Vibrational levels v = 0 to 4 of ⁸⁰Se¹H

The ²Π state of ⁸⁰Se¹H, not rotating and with electron spin ignored, is modelled in cm⁻¹ on the whole line by

H = −48.95 d²/dx² + V, V = 30020y² + 800y³ + 1400y⁴ + 300y⁵ + 600y⁶, y = 1 − e⁻ˣ < 1.

Here x = 1.7(r − 1.472) for a bond length r in Å, and the reduced mass 0.99527 u gives the kinetic coefficient K = 48.95. V was fitted to CCSD(T)/def2-TZVPP energies from 1.18 to 2.08 Å (rms error 4 cm⁻¹ about its unrounded minimum) and made to keep a single well outside that range; the rounded numbers define H.

Enclose the eigenvalues E₀ < … < E₄. Could a single Morse curve have these 5 levels? All claims are about this model, not about experiment.

Bounds, including derived ones and any figure marked "at least", are rounded outwards (lower ones down, upper ones up). Unless stated otherwise, widths and differences come from the printed numbers.

A lower bound on E₄ from a trial function needs one on E₅ first. The Morse curve M = 30800(y + 0.004)² − 132 lies under V, since V − M ≈ 131.5 − 246.4y − 780y² + 800y³ + 1400y⁴ + 300y⁵ + 600y⁶ is never negative for y ≤ 1 (Sturm's theorem). Its levels, 2465.559(v + ½) − 48.95(v + ½)² − 132, are lower bounds by the min–max principle: E₀ ≥ 1088.5, E₁ ≥ 3456.2, E₂ ≥ 5725.9, E₃ ≥ 7897.8, E₄ ≥ 9971.7 and E₅ ≥ 11947.8.

As trial functions take φ_v = exp(−(24.57 − v)x − 25e⁻ˣ) L_v^(49.14 − 2v)(50e⁻ˣ), with L a Laguerre polynomial. They are the eigenfunctions of a Morse curve close to 30594(y + 0.0028)², and their mean energies ε and variances σ² are rational. Kato's inequalities, ε − σ²/(β − ε) ≤ E_v ≤ ε + σ²/(ε − α) for E_(v−1) ≤ α < ε < β ≤ E_(v+1), pass each level's best bound so far to its neighbour. Going down, the first step is 10030.870 − 2060/(11947.8 − 10030.870) for E₄. Going up from E₀ ≤ 1202.22, the first step is 3539.438 + 972.4/2337.218 for E₁.

v | ε | σ² | lower | upper
0 | 1202.211 | 485.9 | 1202.00 | 1202.22
1 | 3539.438 | 972.4 | 3539.00 | 3539.86
2 | 5789.810 | 907.5 | 5789.39 | 5790.22
3 | 7953.570 | 910.3 | 7953.13 | 7954.00
4 | 10030.870 | 2060 | 10029.79 | 10031.87

Lehmann's method uses all functions at once: if (H − λ)(H − 11947.8) is negative on a j-dimensional space, at least j levels lie between λ and 11947.8, and as at most 5 lie below that, E_(5−j) > λ. Take exp(−(20.57 + k)x − 25e⁻ˣ) for k = 0, …, N − 1, which span φ₀ to φ₄ at N = 5. With Ritz values from above, the widths, in parts per million of the fundamental (2337 cm⁻¹), are as follows. The first row is the table above, and the others are taken before rounding. Only the first row's time includes optimizing the exponents.

functions | E₀ | E₁ | E₂ | E₃ | E₄ | time
one each | 94 | 370 | 360 | 370 | 890 | 600 ms
N = 5 | 0.062 | 3.2 | 29 | 75 | 410 | 8 ms
N = 9 | <0.001 | <0.001 | 0.0087 | 0.049 | 40 | 10 ms
N = 13 | <0.001 | <0.001 | <0.001 | <0.001 | 0.031 | 10 ms

Combining the same 5 functions divides the width by 1500 for E₀, and by 2.2 for E₄. For v = 2, ε is provably below E_v (by 0.048), so the mean alone would have been a false upper bound. The best of these enclosures for ⁸⁰Se¹H, rounded outwards, are:

v | E_v | E_v − 2E_(v−1) + E_(v−2)
0 | [1202.0335, 1202.0336] | –
1 | [3539.4065, 3539.4066] | –
2 | [5789.8579, 5789.8580] | [−86.9218, −86.9214]
3 | [7953.5009, 7953.5010] | [−86.8086, −86.8082]
4 | [10030.3562, 10030.3564] | [−86.7879, −86.7874]

A Morse spectrum has equal second differences, so these levels are not one. Extrapolating it from the lowest three gives 6E₂ − 8E₁ + 3E₀ for v = 4. That lies in [10029.9951, 10029.9968], and is too low by at least 0.35 cm⁻¹.

Gaps and ratios use the printed bounds unless stated. Intermediate decimals and uncertified values are each rounded from full precision.